Delsarte–Yudin bounds for 98 pure states on ℂP³ with the Coulomb repulsion 1/r

N = 98 pure states of a system with 4 levels act as classical particles. Unit vectors x and y have the distance r = √(1 − |⟨x,y⟩|²). The energy E sums 1/r over all 4753 pairs, and E₀ is its minimum.

Bounds are rounded outwards (lower ones down, upper ones up). Gaps come from the printed bounds.

With t = |⟨x,y⟩|², a pair has f(t) = 1/(1 − t)^(1/2). The zonal polynomials of ℂP³ are P₁ = (4t − 1)/3, P₂ = (15t² − 10t + 1)/6, P₃ = (56t³ − 63t² + 18t − 1)/10, P₄ = (210t⁴ − 336t³ + 168t² − 28t + 1)/15, … By the addition theorem, each structure factor S_k = 1 + (1/49) Σ_pairs P_k(t) is a sum of squares. For h = Σ c_k P_k,
E = 4802 c₀ − 49 h(1) + Σ_pairs (f − h) + 49 Σ_(k≥1) c_k S_k,
so E₀ ≥ 4802 c₀ − 49 h(1) if h ≤ f and c₁, c₂, … ≥ 0.

Where should h touch f? The uniform moments are ⟨t^j⟩ = 1/4, 1/10, 1/20, 1/35, … If S₁ to S_m vanished, a particle's 97 partners would have Σ t^j = 98⟨t^j⟩ − 1 = 47/2, 44/5, 39/10, 9/5, … up to j = m. Rule m, the Gauss or Radau quadrature for these sums, puts w partners at each root t of a polynomial. As f's derivatives are nonnegative, its Hermite interpolant there is an h ≤ f. Each has c_k ≥ 0, and proves E₀ ≥ 49 Σ w f. The last column is the rule's own 1 + Σ w P_(m+1)(t), which no real configuration can make negative. All entries are calculated from the unrounded t and w.
m | polynomial | t (w) | f(t) | lower bound | S_(m+1)
1 | 194t − 47 | 0.242 (97) | 1.149 | 5460 | −7.8
2 | t(235t − 88) | 0 (34.24), 0.374 (62.76) | 1.000, 1.264 | 5565.9 | −3.4
3 | 615t² − 350t + 29 | 0.101 (59.65), 0.468 (37.35) | 1.054, 1.372 | 5592.27 | 0.064
At m = 4 the rule needs w = −2.2 at t = 0. Rule 3 has S₅ = 3.2, S₆ = −0.0050, S₇ = 0.62, S₈ = 1.5, S₉ = 0.87.

For an explicit h of degree 3, round the nodes to 0.1, 0.1, 0.45, 0.45 (doubled where h is tangent). Calculated unrounded and shown to 5 decimals, f's divided differences are
order 0: 1.05409, 1.05409, 1.3484, 1.3484
order 1: 0.58561, 0.84088, 1.22582
order 2: 0.72934, 1.09983
order 3: 1.05853
h = 1.05409 + 0.58561(t − 0.1) + 0.72934(t − 0.1)² + 1.05853(t − 0.1)²(t − 0.45)
= 0.99806 + 0.54559t + 0.0413t² + 1.05853t³
= 1.19152 + 0.77009 P₁ + 0.49286 P₂ + 0.18902 P₃.
Here f − h = (t − 0.1)²(t − 0.45)² f⁽⁴⁾(ξ)/24 ≥ 0, h(1) = 2.6435 and E₀ ≥ 5592.1.

Rule 3 violates S₆ ≥ 0. Linear programs go further, with h ≤ f proved in interval arithmetic.
degree | k > 3 held at S_k ≈ 0 | nearest shells t (w) with w ≥ 0.01, uncertified | lower bound | next S_k ≤ −0.002 (k ≤ 16) | seconds
6 | 6 | 0 (0.05), 0.101 (59.62), 0.468 (37.33) | 5592.27 | – | 0.05

The best of 663 numerical descents has, numerically, 98 inequivalent sites, with t from 0.0002 to 0.581. Its verified energy gives 5592.27 ≤ E₀ ≤ 5594.94. Random positions average 5703.6, so the correlation energy (the amount that the upper bound saves) is 108.7. Relative to the correlation energy, the gap is 124% at degree 1, 27% at 2, 2.5% at 3 and 2.5% at 6.

Of the remaining gap of 2.67, Σ (f − h) supplies 69.7% (all shares are uncertified, and from unrounded values). Here the trial's pairs are assigned to the relaxed optimum's nearest shell in t:
r | partners, relaxed | partners, trial | share of gap
0.729 | 37.3 | 36.06 | 50.7%
0.948 | 59.6 | 53.27 | 17.5%
1.000 | 0.050 | 7.67 | 1.5%
The S_k supply 30.3%. Forbidding P_k at degree 6 adds the last column to the relative gap. A 0 means zero within the solvers' tolerance.
k | c_k | relaxed S_k | trial S_k | share of gap | loss
1 | 0.770 | 0 | 1.3×10⁻⁵ | under 0.1% | 621%
2 | 0.496 | 0 | 0.00095 | 0.9% | 107%
3 | 0.185 | 0 | 0.014 | 4.8% | 22%
4 | 0 | 0.065 | 0.55 | 0% | 0
5 | 0 | 3.1 | 2.2 | 0% | 0
6 | 0.0225 | 0 | 0.59 | 24.6% | 0.0047%

No slack term can exceed the gap, so a ground state has every r ≥ 0.19 (by interval bounds on the last f − h; the trial's least is 0.648) and S₁ ≤ 2.67/(49c₁) ≤ 0.071.